Bound states of a waveguide link with two leads

← A · · · · ·
· B C · D E ·
· · F G H · ·
· · I J K L M
N O P · Q · ↓
R S T U V · ·

The lettered columns are 1, 1, 3, 2, 2, 3 and 3 wide, and the rows, from the top, 1, 2, 2, 1, 2 and 2 high. Each arrow continues its row or column to infinity. With hard walls, bound the eigenvalues λₙ of −∇² below the continuum.

Bounds are rounded outwards (lower ones down, upper ones up). Gaps and binding energies come from the printed numbers.

The leads are 1 and 3 wide, so the continuum's edge is π²/9 = 1.096623. Hersch's method gives each shared border its own number p, and adds p∫ψ² over that border to the energy on one side and −p∫ψ² on the other, which changes nothing in total. Each piece then separates into intervals with these Robin coefficients at their ends (∞ at walls), and λ₁ is at least the lowest piece's level. The table gives each interval's two coefficients and its ground state, with rounded constants and coordinates measured within the piece, and adds up the exact levels, each rounded down.

piece | x ends: ground state | y ends: ground state | level ≥
A | (3.03, ∞): sin(2.46(1−x)) | (−2.36, ∞): sinh(2.31(1−y)) | 6.050 − 5.357 = 0.693
B | (∞, −1.32): sinh(1.01x) | (∞, 2.36): sin(1.32y) | −1.024 + 1.732 = 0.708
C | (1.32, ∞): sin(0.856(3−x)) | (−0.53, ∞): sinh(0.213(2−y)) | 0.731 − 0.046 = 0.685
D | (∞, 1.33): sin(1.20x) | (−0.93, ∞): sinh(0.876(2−y)) | 1.447 − 0.767 = 0.680
E | (−1.33, ∞): sinh(1.33(3−x)) | (∞, ∞): sin(πy/2) | −1.767 + 2.467 = 0.700
F | (∞, 0.51): sin(0.727x) | (−0.07, 0.53): cos(0.382y + 0.18) | 0.529 + 0.146 = 0.675
G | (−0.51, 0.37): cosh(0.532(2−x) + 0.86) | (0.4, ∞): sin(0.979(2−y)) | −0.284 + 0.959 = 0.675
H | (−0.37, ∞): sin(0.430(2−x)) | (0.38, 0.93): cos(0.707y − 0.49) | 0.185 + 0.499 = 0.684
I | (∞, 0.92): sin(0.807x) | (−0.04, 0.07): cos(0.164y + 0.24) | 0.651 + 0.026 = 0.677
J | (−0.92, 0.12): cosh(0.952(2−x) + 0.13) | (∞, −0.4): sin(1.26y) | −0.907 + 1.598 = 0.691
K | (−0.12, 3.03): sin(0.589(2−x) + 0.19) | (1.32, −0.38): sin(0.576y + 0.41) | 0.346 + 0.331 = 0.677
L | (−3.03, 1.71): cosh(3.03(3−x) + 0.64) | (∞, ∞): sin(πy) | −9.181 + 9.869 = 0.688
M | (−1.71, ∞): sinh(1.71(3−x)) | (0.65, ∞): sin(1.90(1−y)) | −2.924 + 3.611 = 0.687
N | (∞, −1.02): sinh(0.245x) | (0.14, ∞): sin(0.866(2−y)) | −0.061 + 0.749 = 0.688
O | (1.02, −0.63): sinh(0.473x + 0.50) | (0.33, ∞): sin(0.952(2−y)) | −0.224 + 0.906 = 0.682
P | (0.63, ∞): sin(0.755(3−x)) | (0.19, 0.04): cos(0.325y − 0.53) | 0.570 + 0.105 = 0.675
Q | (∞, ∞): sin(πx/2) | (−0.26, −1.32): cosh(1.34y − 0.20) | 2.467 − 1.792 = 0.675
R | (∞, −0.93): sin(0.455x) | (∞, −0.14): sin(0.685y) | 0.207 + 0.468 = 0.675
S | (0.93, −0.19): cos(0.670x − 0.95) | (∞, −0.33): sin(0.488y) | 0.449 + 0.238 = 0.687
T | (0.19, 1.33): sin(0.517(3−x) + 0.37) | (∞, −0.19): sin(0.641y) | 0.267 + 0.411 = 0.678
U | (−1.33, 0.61): cosh(1.33(2−x) + 0.49) | (∞, ∞): sin(πy/2) | −1.782 + 2.467 = 0.685
V | (−0.61, ∞): sinh(0.415(2−x)) | (∞, 0.26): sin(0.923y) | −0.173 + 0.851 = 0.678

The lead at A, with p = −3.03, has π² − 3.03² ≥ 0.688 and the lead at M, with p = −0.65, has π²/9 − 0.65² ≥ 0.674. So λ₁ ≥ 0.674.

Cutting off a lead 1.5 widths down with a Robin wall of coefficient κ leaves a tail that costs at least its threshold minus κ². So λₙ is at least the smaller of that and the cut region's n-th level, which finite elements bound by Lehmann–Goerisch. The same functions, with tails that decay at the rate κ, give upper bounds. Binding is the edge minus the upper bound.

n | widest lead's κ | lower | upper | binding/edge | gap/binding
1 | 0.5637 | 0.778694 | 0.778713 | 29.0% | 0.0060%
2 | 0.3069 | 1.00235 | 1.00237 | 8.59% | 0.021%

Neumann cuts at the arrows' tails (Robin ones in narrower leads) leave level 3 at or above 1.377, so exactly two levels lie below the edge. The maps give the trial probabilities in percent (uncertified), with the sign of ψ, or ± where both signs matter.

n = 1, with under 1% in the leads:
 · <1  ·  ·  ·  ·  ·
 · <1  2  · <1 <1  ·
 ·  · 18  4  1  ·  ·
 ·  · 13  1 <1 <1 <1
 1  6 34  · <1  ·  ·
 1  4 15 <1 <1  ·  ·

n = 2, with under 1% in the leads:
  ·  <1   ·   ·   ·   ·   ·
  ·  <1  +6   ·  <1  <1   ·
  ·   · +29 +13  +3   ·   ·
  ·   ·  +5  +3  +1  <1  <1
 −1  −5 −13   ·  <1   ·   ·
 −1  −5 −15  <1  <1   ·   ·